Weighted cluster bounds for the t–J model on a chain with four-rings, pentagons and four sites per cell at n = 5/8

Spin-½ electrons move on an infinite one-dimensional lattice with sites A, B, C and D in each cell, and the operators c are projected so that no site is doubly occupied. Each cell's bonds, with the far end's cell offset in brackets, are of three types:
  α: A–C, B–C, B–C(1), C–A(1)
  β: C–D
  γ: D–D(1)
Coordination numbers are 2 for A and B, 5 for C, and 3 for D.

  H = Σ_bonds [−t T_ij + J(S_i·S_j − (1/4) n_i n_j)],

with T_ij = Σ_σ (c†_iσ c_jσ + h.c.), n_i = n_i↑ + n_i↓ and S_i the spin at i. Here t = −1 and J = 2. There are n = 5/8 electrons per site, or 5/2 per cell, and e is the ground-state energy per site. How well do clusters of 2 to 10 sites bound e from below?

Bounds are rounded outwards (lower ones down, upper ones up), and levels are rounded down unless marked “about”. Unless stated otherwise, gaps and percentages come from the printed numbers.

Single bonds. Sharing each site's terms equally among its bonds writes H − μ Σ n_i, with μ = −2.8, as a sum of two-site operators h.
  α, 4 per cell (1 = A, 2 = C): h = T_12 + 2 S_1·S_2 − 0.5 n_1 n_2 + 1.4 n_1 + 0.56 n_2. With N = 0 to 2 electrons the lowest levels are 0, 0.98 − 0.02√2941 ≥ −0.1047 and −0.04.
  β, 1 per cell (1 = C, 2 = D): h = T_12 + 2 S_1·S_2 − 0.5 n_1 n_2 + 0.56 n_1 + (14/15) n_2. The levels are 0, −0.2707 and −38/75.
  γ, 1 per cell (1 = D, 2 = D): h = T_12 + 2 S_1·S_2 − 0.5 n_1 n_2 + (14/15)(n_1 + n_2). The levels are 0, −1/15 and −2/15.
A cell has ⟨Σ n_i⟩ = 2.5, so e ≥ [4 × (−0.1047) − 0.5067 − 0.1334 − 2.8 × 2.5]/4 ≥ −2.0148.

Upper bounds come from trial states. Uncorrelated sites, filled at random, have energy −75/256. A Fermi sea with one fixed spin direction on each site in a quadrupled cell (a net spin of 0.06 per site, densities that differ by up to 0.85 on equivalent sites) gives e ≤ −0.9511. Matrix-product states of bond dimension 16, 40 and 100 give e ≤ −1.2836, −1.3020 and −1.3084. Large domains of trial states with densities 1/2 and 1 give e ≤ −1.3300. A gap is the distance from a lower bound to −1.3300, relative to the energy −75/256 + 1.3300 ≈ 1.0370 gained over the uncorrelated sites.

Anderson's clusters. Averaging a ground state over the lattice's symmetries keeps its energy and gives equivalent terms equal means. The equivalent sites are A ~ B. So if a cluster operator h has the same total coefficient, for each type of term, as one cell of H − μ Σ n_i, then 4e − 2.5μ = ⟨h⟩, which is at least the lowest level λ of h over all sectors of particle number and Sᶻ. Each bound has its own best μ, and a cluster's means refer to a mixture of the lowest states of h with the right density. Several clusters (I, II, …) may share h, and then their λ add. In equal sharing, each of them counts once for every symmetric copy that it has per cell. The table gives the lower bound on e when each total is shared equally, and when the shares are optimized. Sites are named by position, so B1 is site B of cell 1.
row | sites | shape | bonds | largest sector | equal weights | optimized | gap | seconds
(a) | A0 C0 D0; C0 D0 D1 | path; path | 1α 1β; 1β 1γ | 6 | −2.1131 | −1.9377 | 59% | 0.1
(b) | C0 D0 D1; B0 C0 C1 | path; path | 1β 1γ; 2α | 6 | −1.9522 | −1.9311 | 58% | <0.1
(c) | B0 C0 D0 D1 | path | 1α 1β 1γ | 12 | −1.8845 | −1.8525 | 50% | <0.1
(d) | B0 C0 D0 C1 D1 | 5-ring | 2α 2β 1γ | 30 | −1.7092 | −1.7092 | 37% | <0.1
(e) | B0 D0 C1 D1 D2 | tree | 1α 1β 2γ | 30 | −1.8980 | −1.8230 | 48% | 0.1
(f) | B0 C0 D0 A1 C1 D1 | 4-ring, two 5-rings | 4α 2β 1γ | 90 | −1.6467 | −1.6467 | 31% | <0.1
(g) | B0 C0 D0 C1 D1 D2 | 5-ring, one dangling site | 2α 2β 2γ | 90 | −1.7389 | −1.7033 | 36% | 0.3
(h) | A0 B0 C0 D0 A1 C1 D1 | 4-ring, two 5-rings, one dangling site | 5α 2β 1γ | 210 | −1.6095 | −1.5587 | 22% | 0.4
(i) | D0 B1 C1 D1 C2 D2 D3 | 5-ring, two dangling sites | 2α 2β 3γ | 210 | −1.7413 | −1.6862 | 34% | 0.3
(j) | B0 C0 D0 A1 B1 C1 D1 A2 | 4-ring, two 5-rings, two dangling sites | 6α 2β 1γ | 560 | −1.5708 | −1.5038 | 17% | 0.7
(k) | D0 B1 C1 D1 A2 C2 D2 D3 | 4-ring, two 5-rings, two dangling sites | 4α 2β 3γ | 560 | −1.5661 | −1.5345 | 20% | 0.5
(l) | B0 C0 D0 A1 B1 C1 D1 A2 C2 | two 4-rings, two 5-rings | 8α 2β 1γ | 1680 | −1.5445 | −1.4951 | 16% | 2
(m) | B0 C0 D0 A1 B1 C1 D1 A2 C2 D2 | two 4-rings, four 5-rings | 8α 3β 2γ | 4200 | −1.4868 | −1.4145 | 8.1% | 3
With equal weights (e), (g) and (i) each lose to some smaller cluster.

Number the sites as listed, from 1. Row (a) has bonds α 12, β 23 in I and β 12, γ 23 in II. Its optimized weights, at μ = −2.78, round to
  h on I = 4 T_12 + 0.67 T_23 + 8 S_1·S_2 + 0.92 S_2·S_3 − 2 n_1 n_2 + 0.22 n_2 n_3 + 5.56 n_1 + 2.13 n_2 + 0.32 n_3.
  h on II = 0.33 T_12 + T_23 + 1.08 S_1·S_2 + 2 S_2·S_3 − 0.72 n_1 n_2 − 0.5 n_2 n_3 + 0.65 n_1 + 1.88 n_2 + 0.58 n_3.
With 0, 1, 2, … electrons the lowest levels are about 0.00, −0.792, −0.798, 0.21 on I; 0.000, −0.003, −0.003, 0.25 on II. The proved minima give e ≥ [−0.7983 − 0.0028 − 2.78 × 2.5]/4 ≥ −1.9378. A separate certificate, not shown, has less rounded coefficients, and its own minima over all particle numbers give −1.9377.

Row (e) has bonds α 13, β 34, γ 24 45. Its optimized weights, at μ = −2.33, round to
  h = 4 T_13 + T_34 + (T_24 + T_45)/2 + 8 S_1·S_3 + 2 S_3·S_4 + 2(S_2·S_4 + S_4·S_5)/2 − 2 n_1 n_3 − 0.5 n_3 n_4 − 0.5(n_2 n_4 + n_4 n_5)/2 + 4.66 n_1 + 2.33 n_3 + 0.31(n_2 + n_5)/2 + 2.02 n_4.
The levels are about 0.00, −0.93, −1.465, −1.469, −1.462, −0.77. The proved minimum gives e ≥ [−1.4689 − 2.33 × 2.5]/4 ≥ −1.8235. A separate certificate with less rounded coefficients gives −1.8230.

Row (g) has bonds α 12 14, β 23 45, γ 35 56. Its optimized weights, at μ = −2.23, round to
  h = 1.91 T_12 + 2.09 T_14 + 0.5 T_23 + 0.5 T_45 + T_35 + 3.99 S_1·S_2 + 4.01 S_1·S_4 + 0.96 S_2·S_3 + 1.04 S_4·S_5 + 1.87 S_3·S_5 + 0.13 S_5·S_6 − 0.79 n_1 n_2 − 1.21 n_1 n_4 − 0.23 n_2 n_3 − 0.27 n_4 n_5 − 0.41 n_3 n_5 − 0.09 n_5 n_6 + 4.46 n_1 + n_2 + 1.23 n_4 + 0.96 n_3 + 1.18 n_5 + 0.09 n_6.
The levels are about 0.00, −0.57, −1.10, −1.237, −1.241, −1.240, 0.47. The proved minimum gives e ≥ [−1.2415 − 2.23 × 2.5]/4 ≥ −1.7042. A separate certificate with less rounded coefficients gives −1.7033.

Row (l) has bonds α 12 16 24 46 56 59 68 89, β 23 67, γ 37. In its certificate, at μ = −1.31, h is the sum over rows of the coefficient times the average of the operators.
operators | equal share | mean at equal shares (uncertified) | optimized coefficient, rounded
T_ij on α bonds, total 4:
  T_12, T_24 | 1/4 | −0.56 | 0.37
  T_16, T_46 | 1/4 | −0.47 | 1.51
  T_56, T_68 | 1/4 | −0.40 | 1.73
  T_59, T_89 | 1/4 | −0.60 | 0.39
T_ij on β bonds, total 1:
  T_23 | 1/2 | −0.30 | 0.01
  T_67 | 1/2 | −0.27 | 0.99
S_i·S_j on α bonds, total 8:
  S_1·S_2, S_2·S_4 | 1/4 | −0.15 | 1.11
  S_1·S_6, S_4·S_6 | 1/4 | −0.10 | 2.91
  S_5·S_6, S_6·S_8 | 1/4 | −0.08 | 2.95
  S_5·S_9, S_8·S_9 | 1/4 | −0.17 | 1.03
n_i n_j on α bonds, total −2:
  n_1 n_2, n_2 n_4 | 1/4 | 0.25 | −0.26
  n_1 n_6, n_4 n_6 | 1/4 | 0.27 | −0.59
  n_5 n_6, n_6 n_8 | 1/4 | 0.30 | −0.96
  n_5 n_9, n_8 n_9 | 1/4 | 0.24 | −0.19
S_i·S_j on β bonds, total 2:
  S_2·S_3 | 1/2 | −0.17 | 0.64
  S_6·S_7 | 1/2 | −0.15 | 1.36
n_i n_j on β bonds, total −0.5:
  n_2 n_3 | 1/2 | 0.61 | −0.21
  n_6 n_7 | 1/2 | 0.61 | −0.29
n_i on A and B, total 2.62:
  n_1, n_4 | 1/2 | 0.44 | 1.14
  n_5, n_8 | 1/2 | 0.47 | 1.48
n_i on C, total 1.31:
  n_2 | 1/3 | 0.70 | 0.46
  n_6 | 1/3 | 0.70 | 0.67
  n_9 | 1/3 | 0.66 | 0.18
n_i on D, total 1.31:
  n_3 | 1/2 | 0.90 | 1.33
  n_7 | 1/2 | 0.90 | −0.02
The terms that leave no choice add T_37 + 2 S_3·S_7 − 0.5 n_3 n_7.
The levels are about 0.00, −1.48, −2.48, −2.60, −2.700, −2.707, −2.705, −2.63, −2.57, −2.48. The proved minimum gives e ≥ [−2.7068 − 1.31 × 2.5]/4 ≥ −1.4955. A separate certificate with less rounded coefficients gives −1.4951. Equal weights let ⟨T_56⟩ exceed ⟨T_59⟩ by 0.20, and the optimum brings both to about −0.49.

Reweighting (l) gains 0.0494, or 23% of its gap at equal weights. By the unrounded bounds of separate runs, reweighting only T_ij gives 28% of that gain, only S_i·S_j gives 20%, only n_i n_j gives 7% and only n_i gives 1%. Reweighting all but T_ij gives 81%, all but S_i·S_j gives 64%, all but n_i n_j gives over 99% and all but n_i gives 96%.

The gap 0.1651 of (l) splits among the terms of H by the difference of their uncertified means:
term | coefficient per site | mean in the bound | in the best trial state | part of the gap
T_ij on α bonds | 1 | −0.4872 | −0.3525 | 0.1347
T_ij on β bonds | 0.25 | −0.1926 | −0.3090 | −0.0291
T_ij on γ bonds | 0.25 | −0.0852 | −0.3085 | −0.0558
S_i·S_j on α bonds | 2 | −0.1175 | −0.1481 | −0.0612
n_i n_j on α bonds | −0.5 | 0.2544 | 0.3861 | −0.0659
S_i·S_j on β bonds | 0.5 | −0.1100 | −0.1540 | −0.0220
n_i n_j on β bonds | −0.125 | 0.6540 | 0.5617 | 0.0115
S_i·S_j on γ bonds | 0.5 | −0.6513 | −0.2296 | 0.2109
n_i n_j on γ bonds | −0.125 | 0.9107 | 0.5748 | 0.0420

Result: −1.4145 ≤ e ≤ −1.3300, a gap of 8.1%. The lower bound comes from row (m), by a separate certificate that is not shown. The best single-domain mean-field energy found, −0.9511, is too high by 0.3789 to 0.4634.